Temple and Schur bounds for V₂Cr₂ as a butterfly

Sites 1, 2 are V⁴⁺ (s = 1/2); sites 3, 4 are Cr³⁺ (s = 3/2). H = Σ J Sᵢ·Sⱼ over 5 bonds (model values, cm⁻¹):
J = 40 on 1–2, 2–3
J = 35 on 1–3
J = 30 on 1–4, 2–4
Bound E(S), the lowest energy of total spin S, and find the ground state's spin.

Bounds are rounded outwards (lower ones down, upper ones up), and the squared elements w and the terms of Schur's sum are rounded up. Errors and differences come from the printed numbers.

With S(…) summing spins, H is H₀ = 30 S₁·S(3,4) + 40 S(1,3,4)·S₂ plus V = 5 S₁·S₃ − 10 S₂·S₄. If S(3,4) and S(1,3,4) have spins a and b, H₀ has Kambe's levels ε = −15 a(a+1) − 5 b(b+1) + 20 S(S+1) − 26.25. Piece by piece,
  5 S₁·S₃ ≥ −5×(1/2)×(3/2 + 1) = −6.25
  −10 S₂·S₄ ≥ −10×(1/2)×(3/2) = −7.5
So V ≥ −6.25 − 7.5 = −13.75.

By Weyl, a sector's nth level is at least its nth ε − 13.75; ρ is this bound for n = 2. Its first Kambe state has ⟨H⟩ = η ≥ E, where each bond of V adds J × projection factors × the dot product of the groups it joins. V's squared elements w to other states follow from 6j symbols, and only nonzero ones are listed. Temple gives E ≥ η − Σw/(ρ − η) if η < ρ. The Schur complement gives E ≥ L if L < ρ and Σ w/(ε − 13.75 − L) ≤ η − L.

S = 2, 4 multiplets: (a, b) = (3, 5/2) at ε = −130, (2, 5/2) at −40, (2, 3/2) at −15, (1, 3/2) at 45.
  η = −130 + 5×(1/2)×(−2) − 10×(4/7)×(−7/4) = −125, and ρ = −53.75.
  To (2, 5/2) at −40: w = (5×5 − 10)²×7/400 = 3.9375
  To (2, 3/2) at −15: w = 10²×21/50 = 42
  Temple: E ≥ −125 − 45.9375/71.25 ≥ −125.645.
  Schur: L = −125.49 works, as 3.9375/71.74 + 42/96.74 ≤ 0.0549 + 0.4342 = 0.4891 ≤ 0.49.

S = 1, 4 multiplets: (a, b) = (2, 3/2) at ε = −95, (1, 3/2) at −35, (1, 1/2) at −20, (0, 1/2) at 10.
  η = −95 + 5×(1/2)×(−3/2) − 10×(3/5)×(−5/4) = −91.25, and ρ = −48.75.
  To (1, 3/2) at −35: w = (3×5 − 10)²×1/12 < 2.084
  To (1, 1/2) at −20: w = 10²×2/3 < 66.67
  Temple: E ≥ −91.25 − 68.754/42.5 ≥ −92.868.
  Schur: L = −92.434 works, as 2.084/43.684 + 66.67/58.684 ≤ 0.0478 + 1.1361 = 1.1839 ≤ 1.184.

Diagonalization certifies −125.44799 ≤ E(2) ≤ −125.44798. Errors from that upper end, relative to η − E ≈ −125 + 125.44798 = 0.44798, with Schur and Ritz keeping the lowest Kambe states exactly:
  Weyl: ≥ −143.75 (4085%)
  Temple: ≥ −125.645 (44%)
  1 state: ≥ −125.49 (9.4%), ≤ −125 (100%)
  2 states: ≥ −125.470 (4.9%), ≤ −125.041 (91%)
  3 states: ≥ −125.44813 (0.033%), ≤ −125.4462 (0.40%)

For other spins Weyl gives E(0) ≥ −73.75 from (1, 1/2), E(3) ≥ −58.75 from (3, 7/2), E(4) ≥ 101.25 from (3, 7/2). So S = 2 is lowest, by between −92.434 + 125.44798 = 33.01398 and −91.25 + 125.44799 = 34.19799 cm⁻¹.